The best shape of cluster for the t–J–V model on the kagome lattice at n = 1/2

Spin-½ electrons move on an infinite two-dimensional lattice with sites A, B and C in each cell, and the operators c are projected so that no site is doubly occupied. Each cell's bonds, with the far end's cell offset in brackets, are A–B, A–C, B–C, B–A(1,0), C–A(0,1), B–C(1,−1). Each site has four bonds.

  H = Σ_bonds [−t T_ij + V n_i n_j + J(S_i·S_j − (1/4) n_i n_j)],

with T_ij = Σ_σ (c†_iσ c_jσ + h.c.), n_i = n_i↑ + n_i↓ and S_i the spin at i. Here t = −1, V = 0.5 and J = 0.4. There are n = 1/2 electrons per site, or 3/2 per cell, and e is the ground-state energy per site.

Which of these clusters of eight sites gives the highest lower bound on e? Sites are named by position, so B10 is site B of cell (1,0).
  (a) A01 B01 A10 B10 A11 B11 A20 C20
  (b) A00 B00 C00 A01 B01 A11 B11 C11
  (c) A01 B01 C01 B02 A11 B11 C11 C20
  (d) A01 B01 C01 A02 B02 C10 A11 B11
  (e) A01 B01 C01 A10 B10 C10 A11 B11
  (f) A01 B01 C01 A02 C10 A11 B11 C11
  (g) A00 B00 C00 A01 B01 C01 A10 C10
  (h) A00 B00 C00 A01 B01 A10 C10 A11
  (i) A01 B01 C01 A02 B02 C10 A11 C11

Bounds are rounded outwards (lower ones down, upper ones up). Gaps come from the printed numbers.

Averaging a ground state over the lattice's symmetries keeps its energy and gives equivalent terms equal means. All sites are equivalent. So if a cluster operator h has the same total coefficient, for each type of term, as one cell of H − μ Σ n_i, then 3e − 1.5μ = ⟨h⟩, which is at least the lowest level λ of h over all sectors of particle number and Sᶻ. Each bound has its own best μ, and a cluster's means refer to a mixture of the lowest states of h with the right density. A cell has six bonds, so with the sites numbered as listed, equal weights are:
cluster | bonds | shape | weight of a bond | of a site
(a) | 12 25 34 47 56 68 78 | path | 6/7 | 3/8
(b) | 12 13 23 34 45 56 67 68 78 | two triangles | 2/3 | 3/8
(c) | 12 13 23 25 47 56 57 67 68 | two triangles, two dangling sites | 2/3 | 3/8
(d) | 12 13 23 26 27 34 45 67 78 | two triangles, three dangling sites | 2/3 | 3/8
(e) | 12 13 23 26 27 45 46 56 67 78 | three triangles, one dangling site | 3/5 | 3/8
(f) | 12 13 23 25 26 34 56 67 68 78 | three triangles, one dangling site | 3/5 | 3/8
(g) | 12 13 23 27 34 45 46 56 58 78 | two triangles, 6-ring | 3/5 | 3/8
(h) | 12 13 23 26 34 45 57 58 67 78 | two triangles, 6-ring | 3/5 | 3/8
(i) | 12 13 23 26 27 34 45 58 67 78 | two triangles, 6-ring | 3/5 | 3/8

Upper bounds come from trial states. Uncorrelated sites, filled at random, have energy 0.2. A Fermi sea with one fixed spin direction on each site (a net spin of 0.25 per site) gives e ≤ −0.6610. Separate strips holding 8/9 of the bonds, in matrix-product states of bond dimension 50, give e ≤ −0.6158. A gap is the distance from a lower bound to −0.6610, relative to the energy 0.2 + 0.6610 = 0.8610 gained over the uncorrelated sites.

Each bound is at its best μ. N lists the particle numbers in one optimal mixture, with uncertified probabilities.
cluster | equal weights | optimized weights | gap | N | seconds
(a) | −1.3158 | −1.2527 | 69% | 4 | 0.7
(b) | −0.9997 | −0.8333 | 20% | 4 | 0.8
(c) | −1.0059 | −0.8015 | 16% | 3 (0.17), 4 (0.66), 5 (0.17) | 1
(d) | −1.0053 | −0.8142 | 18% | 3 (0.064), 4 (0.872), 5 (0.064) | 13
(e) | −0.8963 | −0.7737 | 13% | 3 (0.065), 4 (0.870), 5 (0.065) | 0.8
(f) | −0.9095 | −0.7911 | 15% | 3 (0.256), 4 (0.488), 5 (0.256) | 6
(g) | −0.9533 | −0.8015 | 16% | 3 (0.04), 4 (0.92), 5 (0.04) | 1
(h) | −0.9760 | −0.8323 | 20% | 4 | 0.7
(i) | −0.9742 | −0.8142 | 18% | 3 (0.07), 4 (0.86), 5 (0.07) | 2

Cluster (e) is best either way. Reweighting helps (c) most, by 0.2044.

The weights of (a), at μ = 0.19, round to
  h = 0.43(T_12 + T_34)/2 + 1.51(T_25 + T_47)/2 + 2.56(T_56 + T_78)/2 + 1.5 T_68 + 0.14(S_1·S_2 + S_3·S_4)/2 + 0.58(S_2·S_5 + S_4·S_7)/2 + 1.05(S_5·S_6 + S_7·S_8)/2 + 0.63 S_6·S_8 + 0.18(n_1 n_2 + n_3 n_4)/2 + 0.58(n_2 n_5 + n_4 n_7)/2 + 1.04(n_5 n_6 + n_7 n_8)/2 + 0.6 n_6 n_8 + 0.09(n_1 + n_3)/2 − 0.04(n_2 + n_4)/2 − 0.24(n_5 + n_7)/2 − 0.38(n_6 + n_8)/2.
With 0, 1, 2, … electrons the lowest levels are about 0.00, −2.47, −3.68, −4.038, −4.043, −3.88, −3.33, −1.95, 0.73. The proved minimum gives e ≥ [−4.0432 + 0.19 × 1.5]/3 ≥ −1.2528. A separate certificate, not shown, has less rounded coefficients, and its own minimum over all particle numbers gives −1.2527.

The weights of (f), at μ = 0, round to
  h = 1.01 T_12 + 0.55 T_13 + 1.02 T_23 + 0.03 T_25 + 0.78 T_26 + 0.03 T_56 + 2.03(T_67 + T_68)/2 + 0.55 T_78 + 0.87 S_1·S_2 + 0.17 S_1·S_3 + 0.87 S_2·S_3 − 0.11 S_2·S_5 − 0.73 S_2·S_6 − 0.09 S_5·S_6 + 1.06(S_6·S_7 + S_6·S_8)/2 + 0.36 S_7·S_8 − 0.14 n_1 n_2 − 0.06 n_1 n_3 − 0.14 n_2 n_3 + 0.84 n_2 n_5 + 1.29 n_2 n_6 + 0.83 n_5 n_6 − 0.11(n_6 n_7 + n_6 n_8)/2 − 0.11 n_7 n_8 + 0.51 n_1 − 0.55 n_2 + 0.52 n_3 − 0.96 n_5 − 0.55 n_6 + 1.03(n_7 + n_8)/2.
The levels are about 0.00, −2.00, −2.374, −2.377, −2.378, −2.378, −2.378, −1.35, 1.02. The proved minimum gives e ≥ −2.3785/3 ≥ −0.7929. A separate certificate with less rounded coefficients gives −0.7911.

For (e), at μ = 0.08, h is the sum over rows of the coefficient times the average of the operators.
operators | equal share | mean at equal shares (uncertified) | optimized coefficient, rounded
T_ij, total 6:
  T_12, T_23, T_46, T_56 | 2/5 | −0.36 | 2.6
  T_13, T_45 | 1/5 | −0.86 | 0.57
  T_26 | 1/10 | −0.59 | 1.06
  T_27, T_67 | 1/5 | −0.40 | 1.44
  T_78 | 1/10 | −0.77 | 0.33
S_i·S_j, total 2.4:
  S_1·S_2, S_2·S_3, S_4·S_6, S_5·S_6 | 2/5 | 0.06 | 1.67
  S_1·S_3, S_4·S_5 | 1/5 | 0.04 | 0.25
  S_2·S_6 | 1/10 | 0.03 | −0.05
  S_2·S_7, S_6·S_7 | 1/5 | 0.04 | 0.72
  S_7·S_8 | 1/10 | 0.00 | −0.19
n_i n_j, total 2.4:
  n_1 n_2, n_2 n_3, n_4 n_6, n_5 n_6 | 2/5 | 0.23 | 0.41
  n_1 n_3, n_4 n_5 | 1/5 | 0.14 | −0.16
  n_2 n_6 | 1/10 | 0.12 | 0.83
  n_2 n_7, n_6 n_7 | 1/5 | 0.18 | 1.26
  n_7 n_8 | 1/10 | 0.00 | 0.06
n_i, total −0.24:
  n_1, n_3, n_4, n_5 | 1/2 | 0.57 | 0.76
  n_2, n_6 | 1/4 | 0.46 | −0.57
  n_7 | 1/8 | 0.48 | −0.42
  n_8 | 1/8 | 0.31 | −0.01
The levels are about 0.00, −1.73, −2.440, −2.442, −2.443, −2.440, −2.10, −1.37, 1.19. The proved minimum gives e ≥ [−2.4432 + 0.08 × 1.5]/3 = −0.7744. A separate certificate with less rounded coefficients gives −0.7737. Equal weights let ⟨T_12⟩ exceed ⟨T_13⟩ by 0.50, and the optimum brings both to about −0.48.

The gap 0.1127 of (e) splits among the terms of H by the difference of their uncertified means:
term | coefficient per site | mean in the bound | in the best trial state | part of the gap
T_ij | 2 | −0.479 | −0.432 | 0.094
S_i·S_j | 0.8 | 0.045 | 0.051 | 0.005
n_i n_j | 0.8 | 0.186 | 0.203 | 0.014

Two shapes can share H, each adding its own λ. Pairing (e) with (a), (b), (c), (d), (f), (g), (h) or (i) gains nothing at this precision.

Result: −0.7737 ≤ e ≤ −0.6610, a gap of 13%. The lower bound comes from the separate certificate for cluster (e).

With J and V tripled, the optimized bounds become (a) −1.1604, (b) −0.5651, (c) −0.5567, (d) −0.5346, (e) −0.4968, (f) −0.5055, (g) −0.5578, (h) −0.5623 and (i) −0.5337, so the lead is unchanged.